22 + 2 unequal charges on the sphere S² with the inverse-cube repulsion 1/r³

24 classical particles lie on the unit sphere in ℝ³: 22 of kind A with charge q = 1 and 2 of kind B with charge q = 2. A pair at chord distance r has the energy qq′ times 1/r³. Enclose the lowest total energy E₀.

Bounds are rounded outwards (lower ones down, upper ones up). Unless stated otherwise, gaps come from the printed bounds.

With t = x·y = 1 − r²/2, two unit charges have f(t) = 1/(2 − 2t)^(3/2). The zonal polynomials of S² are P₁ = t, P₂ = (3t² − 1)/2, P₃ = (5t³ − 3t)/2, P₄ = (35t⁴ − 30t² + 3)/8, … By the addition theorem, Σ_ij z_i z_j P_k(t_ij) ≥ 0 for any weights z.

First take z = q. Then any h = Σ c_k P_k ≤ f with c₁, c₂, … ≥ 0 gives E₀ ≥ [676c₀ − 30h(1)]/2, as Σq = 26 and Σq² = 30. That is the Delsarte–Yudin problem for M = 338/15 ≈ 22.533 equal particles. If their low multipoles vanished, a particle's partners would have Σ t^j = M⟨t^j⟩ − 1, with the uniform average ⟨t^j⟩, that is −1, 6.5111, −1, 3.5067, −1, 2.219, … The best h of degree m touches f at the nodes t of their Gauss or Radau rule, with weights w, and proves 15 Σ w f. The table skips some m, and uses the unrounded t and w.
m | t (w) | f(t) | lower bound
1 | −0.046 (21.53) | 0.3303 | 106
2 | −1 (5.34), 0.268 (16.19) | 0.1250, 0.5650 | 147.2
3 | −0.602 (10.62), 0.494 (10.91) | 0.1744, 0.9823 | 188.5
4 | −1 (2.33), −0.338 (10.8), 0.592 (8.4) | 0.1250, 0.2285, 1.359 | 212.6
5 | −0.795 (5.7), −0.085 (9.27), 0.658 (6.56) | 0.1470, 0.3129, 1.767 | 230.0
7 | −0.904 (2.77), −0.506 (6.02), 0.105 (7.27), 0.693 (5.47) | 0.1346, 0.1913, 0.4175, 2.077 | 238.78

A single h touches f at the same t for all pairs, whatever their charges. Instead give pairs of the kinds a and b their own h_ab = c_ab + Σ G_k[a, b] P_k ≤ f. If the matrices G_k are positive semidefinite, each multipole term T_k = ½ Σ_ij q_i q_j G_k[a_i, a_j] P_k(t_ij) is nonnegative, and E is a constant plus Σ_pairs qq′(f − h_ab) + Σ T_k. A certificate of degree 4, checked in interval arithmetic, is
h_AA = 0.8777 + 1.698 P₁ + 1.554 P₂ + 1.056 P₃ + 0.447 P₄
h_AB = 0.8289 + 1.486 P₁ + 1.268 P₂ + 0.771 P₃ + 0.285 P₄
h_BB = 0.7719 + 1.301 P₁ + 1.035 P₂ + 0.563 P₃ + 0.182 P₄
The G_k pass an exact positivity test, with determinants 0.00090, 0.00057, 8.7×10⁻⁵, 0.00013. The constant is qq′c_ab for each pair, less ½q² Σ_k G_k[a, a] for each particle:
E₀ ≥ 231 × 0.8777 + 88 × 0.8289 + 4 × 0.7719 − 11 × 4.755 − 4 × 3.081 = 214.1505.

Semidefinite programs give the best certificates. The middle columns are the dual optimum's nearest shell with at least 0.05 partners, as t (partners), and are uncertified.
degree | A around A | A around B | B around B | lower bound | seconds
1 | −0.035 (21) | −0.074 (22) | −0.114 (1) | 106 | 0.05
2 | 0.284 (15.58) | 0.231 (17.87) | −1 (1) | 147.4 | 0.08
4 | 0.613 (8.13) | 0.541 (8.85) | 0.456 (0.37) | 214.2 | 0.1
6 | 0.712 (5.33) | 0.621 (6.88) | −0.704 (0.07) | 241.22 | 0.3
8 | 0.722 (4.95) | 0.649 (6.14) | −0.696 (0.57) | 244.39 | 0.3
13 | 0.726 (4.82) | 0.641 (6.33) | −0.676 (0.54) | 244.77 | 0.4
22 | 0.726 (4.81) | 0.642 (6.31) | −0.677 (0.51) | 244.78 | 0.8

The best of 800 numerical descents (point group C2) has its nearest pairs in these ranges (up to four in a row).
pairs | t (partners) | energy of all such pairs
A around A | 0.76 to 0.68 (4.55), 0.59 to 0.55 (0.45), 0.46 to 0.4 (0.45), 0.31 to 0.02 (6.09) | 189.014
A around B | 0.67 to 0.62 (5), 0.17 to 0.11 (3), 0.03 to −0.07 (4), −0.28 (2) | 53.282
B around B | 0.52 (1) | 4.307
So 244.78 ≤ E₀ ≤ 246.61. Relative to the upper bound, the gap is 3.2% with a single h of degree 7, and with matrices 57% at degree 1, 40% at 2, 13% at 4, 2.2% at 6, 0.90% at 8, 0.75% at 13 and 0.74% at 22.

From unrounded values, the last gap comes from f − h on AA pairs (46%), T₈ (11%), f − h on AB pairs (10%), T₄ (8%) and other terms, each no larger (25% in all). In the degree-22 certificate, the top eigenvectors of G₁, G₂, …, times the charges, weight a B 1.63, 1.51, 1.36, 1.17, 0.95, 0.64, 0.2, −2.45 times as much as an A, against the charge ratio 2.